BH⁵⁺ at a bond length of 0.6, lowest π state: from a local energy fitted at a few configurations to a proof

An electron moves around two fixed nuclei on the z axis: A, of charge 5, at z = −0.3, and B, of charge 1, at z = 0.3. The boron nucleus is A, not B. The electron's distances are a from A and b from B. E is the lowest level with angular momentum 1 about the z axis. In atomic units, without the constant Coulomb energy between A and B,
  H = −∇²/2 + V, with V = −5/a − 1/b.
A large variational calculation gives E ≈ −4.18855 (computed), and the continuum for this symmetry starts at 0. The task is to prove a lower bound without a basis set.

The configurations are |a − b| ≤ 0.6 ≤ a + b. Let c = (a² + b² − 0.36)/(2ab), the cosine of the angle between the directions to A and B. The lowest state is unique and has no nodes beyond those that its symmetry forces, so it is χ times a function of a and b, where χ = x + iy. As ∇²χ = 0, ∇²(χf) = χΔf, where Δf = ∇²f + 2∇χ·∇f/χ. Then
  |∇a|² = 1, |∇b|² = 1, ∇a·∇b = c, Δa = 4/a, Δb = 4/b.

The local energy of φ = χ exp(−S) is
  W = Hφ/φ = V + ΔS/2 − |∇S|²/2.
For any state ψ of this form, integration by parts gives ⟨ψ|H − W|ψ⟩ = ∫|∇ψ − ψ∇φ/φ|²/2 ≥ 0, so E ≥ inf W (Barta's inequality). Here S must be finite inside the region. It may have cusps, but no kink across a surface, which would add a delta function to W. It is easy to choose the coefficients that maximize the lowest W on a sample of configurations, but that proves nothing, since the optimum tends to push W down wherever it is not sampled. So minimize W numerically to find a counterexample, a simple configuration where W is lower, add it to the sample, and optimize again. The coefficients are rounded one at a time, optimizing the rest again. Rounding can lower W a little. The final bound is a round number just below inf W, and its gap to E comes from the printed numbers. Where W can diverge, the constraint is that its leading coefficient is not negative. Limits are for ε → 0⁺.

Take S = αa + βb + γ ln(1.6 + a − b) + δ ln(a² + b²) + η ln(0.8 + a − b), for which
  ∂S/∂a = α + η/(0.8 + a − b) + γ/(1.6 + a − b) + 2δa/(a² + b²),
  ∂S/∂b = β − η/(0.8 + a − b) − γ/(1.6 + a − b) + 2δb/(a² + b²),
  ΔS = 4α/a + 4β/b + 4η/(a(0.8 + a − b)) − 4η/(b(0.8 + a − b)) − 2η/(0.8 + a − b)² + 2ηc/(0.8 + a − b)² + 4γ/(a(1.6 + a − b)) − 4γ/(b(1.6 + a − b)) − 2γ/(1.6 + a − b)² + 2γc/(1.6 + a − b)² + 20δ/(a² + b²) − 4δa²/(a² + b²)² − 4δb²/(a² + b²)² − 8δabc/(a² + b²)².
The last three terms of S were picked by scanning about 25 simple ones, with constants sized from the variational wave function. That scan already optimized S over all configurations, and proved E ≥ −4.229 with
  S = 2a + 0.878b + 0.8 ln(1.6 + a − b) − 0.015 ln(a² + b²) − 0.05 ln(0.8 + a − b).
Here the coefficients are found again from a sample, and the known optimum's gap to E sets how finely to round, and when to stop.

Begin with a sample of typical configurations, drawn at random from the variational wave function and moved to the nearest points of a coarse grid:
  a = 0.5, b = 0.6 (on the side of A): W ≈ −11.667 + 4α + 3.3333β + 0.18519γ + 11.771δ − 0.2381η − (0.70711α + 0.29463β + 0.27499γ + 1.7388δ + 0.58926η)² − (0.6428β − 0.42853γ + 1.2645δ − 0.91829η)²
  a = 0.55, b = 1.05 (on the side of A): W ≈ −10.043 + 3.6364α + 1.9048β + 1.4955γ + 4.6352δ + 4.7138η − (0.70711α + 0.63976β + 0.061221γ + 1.5098δ + 0.22448η)² − (0.30117β − 0.27379γ + 0.45015δ − 1.0039η)²
  a = 0.75, b = 0.85 (on the side of A): W ≈ −7.8431 + 2.6667α + 2.3529β + 0.087146γ + 5.1053δ − 0.11204η − (0.70711α + 0.513β + 0.12941γ + 1.5041δ + 0.2773η)² − (0.48665β − 0.32444γ + 0.64382δ − 0.69522η)²
  a = 0.85, b = 0.75 (on the side of B): W ≈ −7.216 + 2.353α + 2.667β − 0.2795γ + 5.105δ − 0.6875η − (0.7071α + 0.513β + 0.1142γ + 1.534δ + 0.2157η)² − (0.4867β − 0.2863γ + 0.5681δ − 0.5407η)²
  a = 0.625, b = 0.975 (on the side of A): W ≈ −9.03 + 3.2α + 2.05β + 0.794γ + 4.87δ + 1.59η − (0.707α + 0.569β + 0.11γ + 1.49δ + 0.306η)² − (0.419β − 0.336γ + 0.61δ − 0.932η)²
  a = 0.35, b = 0.75 (on the side of A): W ≈ −15.619 + 5.7143α + 2.6667β + 2.2751γ + 10.294δ + 5.2381η − (0.70711α + 0.43773β + 0.22448γ + 1.6811δ + 0.67344η)² − (0.55533β − 0.46277γ + 1.216δ − 1.3883η)²
  a = 0.5, b = 1.1 (on the axis, on the side of A): W ≈ −10.91 + 4α + 1.818β + 2.182γ + 4.447δ + 10.91η − (0.7071α + 0.7071β + 1.55δ)²
  a = 1.125, b = 1.475 (on the side of A): W ≈ −5.1224 + 1.7778α + 1.3559β + 0.29168γ + 1.8044δ + 0.58404η − (0.70711α + 0.6565β + 0.040482γ + 1.0251δ + 0.11245η)² − (0.26268β − 0.21015γ + 0.22518δ − 0.58374η)²
The last two were added one at a time, because the fits to smaller samples overshot the computed E by too much.

Round 1. The best coefficients for the sample are about η = 0.53, δ = −0.44, γ = −7.04, β = −3.544 and α = 7.231, and the lowest W in it is then −4.082. That is above the computed E, so W must be lower somewhere else.
A counterexample is a = 0.6 + ε, b = ε (at B), where
  εW → 2β − 10γ/11 − 10η/7 − 1.
With these coefficients that is −2.4, so W → −∞. Add it to the sample.

Round 2. The best coefficients for the sample are about η = −0.021, δ = −0.032, γ = 0.463, β = 0.696 and α = 2.201, and the lowest W in it is then −4.197.
A counterexample is a = 0.3, b = 0.3 (between A and B, in the midplane), where
  W ≈ −20 + 6.6667α + 6.6667β − 0.78125γ + 55.556δ − 3.125η − (0.70711α − 0.70711β + 0.88388γ + 1.7678η)².
With these coefficients that is −4.824. Add it to the sample.

Round 3. The best coefficients for the sample are about η = −0.037, δ = −0.016, γ = 0.625, β = 0.7577 and α = 2.118, and the lowest W in it is then −4.205.
A counterexample is a = 0.61, b = 0.01 (on the axis, on the side of B), where
  W ≈ −108.197 + 3.27869α + 200β − 89.4188γ + 21.3177δ − 140.515η − (0.707107α + 0.707107β + 2.35576δ)².
With these coefficients that is −4.724. Add it to the sample.

Round 4. The best coefficients for the sample are about η = −0.038, δ = −0.0163, γ = 0.64, β = 0.768 and α = 2.108, and the lowest W in it is then −4.205.
A counterexample is a = 0.7, b = 0.1 (on the axis, on the side of B), where
  W ≈ −17.143 + 2.8571α + 20β − 7.7922γ + 14.88δ − 12.245η − (0.70711α + 0.70711β + 2.2627δ)².
With these coefficients that is −4.511. Add it to the sample.

Round 5. The best coefficients for the sample are about η = −0.044, δ = −0.0166, γ = 0.72, β = 0.821 and α = 2.058, and the lowest W in it is then −4.210.
A counterexample is a = 1, b = 0.4 (on the axis, on the side of B), where
  W ≈ −7.5 + 2α + 5β − 1.364γ + 5.707δ − 2.143η − (0.7071α + 0.7071β + 1.707δ)².
With these coefficients that is −4.291. Add it to the sample.

Round 6. The best coefficients for the sample are about η = −0.052, δ = −0.017, γ = 0.82, β = 0.887 and α = 1.996, and the lowest W in it is then −4.215.
A counterexample is a = 0.25, b = 0.35 (between A and B, on the side of A), where
  W ≈ −22.857 + 8α + 5.7143β + 0.63492γ + 53.47δ − 0.81633η − (0.70711α − 0.70711β + 0.94281γ − 0.76444δ + 2.0203η)².
With these coefficients that is −4.313. Add it to the sample.

Round 7. The best coefficients for the sample are about η = −0.053, δ = −0.0149, γ = 0.83, β = 0.8903 and α = 1.991, and the lowest W in it is then −4.218.
A counterexample is a = 1.2, b = 0.6 (on the axis, on the side of B), where
  W = −α²/2 − αβ − 2αδ − β²/2 − 2βδ − 2δ² + 5α/3 + 10β/3 − 25γ/33 + 32δ/9 − 25η/21 − 35/6.
With these coefficients that is −4.232. Add it to the sample.

Round 8. The best coefficients for the sample are about η = −0.055, δ = −0.0147, γ = 0.86, β = 0.91 and α = 1.971, and the lowest W in it is then −4.219.
A counterexample is a = 0.8, b = 1 (on the side of A), where
  W ≈ −7.25 + 2.5α + 2β + 0.255γ + 3.93δ + 0.278η − (0.707α + 0.566β + 0.101γ + 1.38δ + 0.236η)² − (0.424β − 0.303γ + 0.517δ − 0.707η)².
With these coefficients that is −4.231. Add it to the sample.

Round 9. The best coefficients for the sample are about η = −0.048, δ = −0.014, γ = 0.79, β = 0.872 and α = 1.997, and the lowest W in it is then −4.226.
A counterexample is a = 0.53, b = 0.78 (on the side of A), where
  W ≈ −10.716 + 3.7736α + 2.5641β + 0.69848γ + 7.6573δ + 1.0096η − (0.70711α + 0.45267β + 0.18847γ + 1.6369δ + 0.4626η)² − (0.54322β − 0.40238γ + 0.95291δ − 0.98767η)².
With these coefficients that is −4.235. Add it to the sample.

Round 10. The best coefficients for the sample are about η = −0.044, δ = −0.016, γ = 0.76, β = 0.868 and α = 2.015, and the lowest W in it is then −4.226.
A counterexample is a = 0.23, b = 0.37 (between A and B, on the side of A), where
  W ≈ −24.442 + 8.6957α + 5.4054β + 1.3153γ + 51.599δ + 0.39385η − (0.70711α − 0.70711β + 0.96864γ − 1.0432δ + 2.1427η)².
With these coefficients that is −4.231. Add it to the sample.

Round 11. The best coefficients for the sample are about η = −0.044, δ = −0.016, γ = 0.76, β = 0.87 and α = 2.014, and the lowest W in it is then −4.226.
A counterexample is a = 0.7, b = 1 (on the side of A), where
  W ≈ −8.143 + 2.857α + 2β + 0.5452γ + 4.351δ + 0.9429η − (0.7071α + 0.5707β + 0.1049γ + 1.43δ + 0.2727η)² − (0.4174β − 0.3211γ + 0.5603δ − 0.8349η)².
With these coefficients that is −4.230. Add it to the sample.

Round 12. The best coefficients for the sample are about η = −0.052, δ = −0.015, γ = 0.82, β = 0.89 and α = 1.991, and the lowest W in it is then −4.228.
No configuration is much lower now. With S = 1.991a + 0.89b + 0.82 ln(1.6 + a − b) − 0.015 ln(a² + b²) − 0.052 ln(0.8 + a − b), the inequality W ≥ −4.232, with its denominators cleared, was verified rigorously for all configurations by Bernstein subdivision. That proves E ≥ −4.232, which leaves a gap of 0.043 to the computed E. This bound is worse than the −4.229 that the scan had already proved. Without rounding, the lowest W in the sample could reach −4.227 (computed). So no coefficients can give more than about that, and the rest of the gap needs more terms.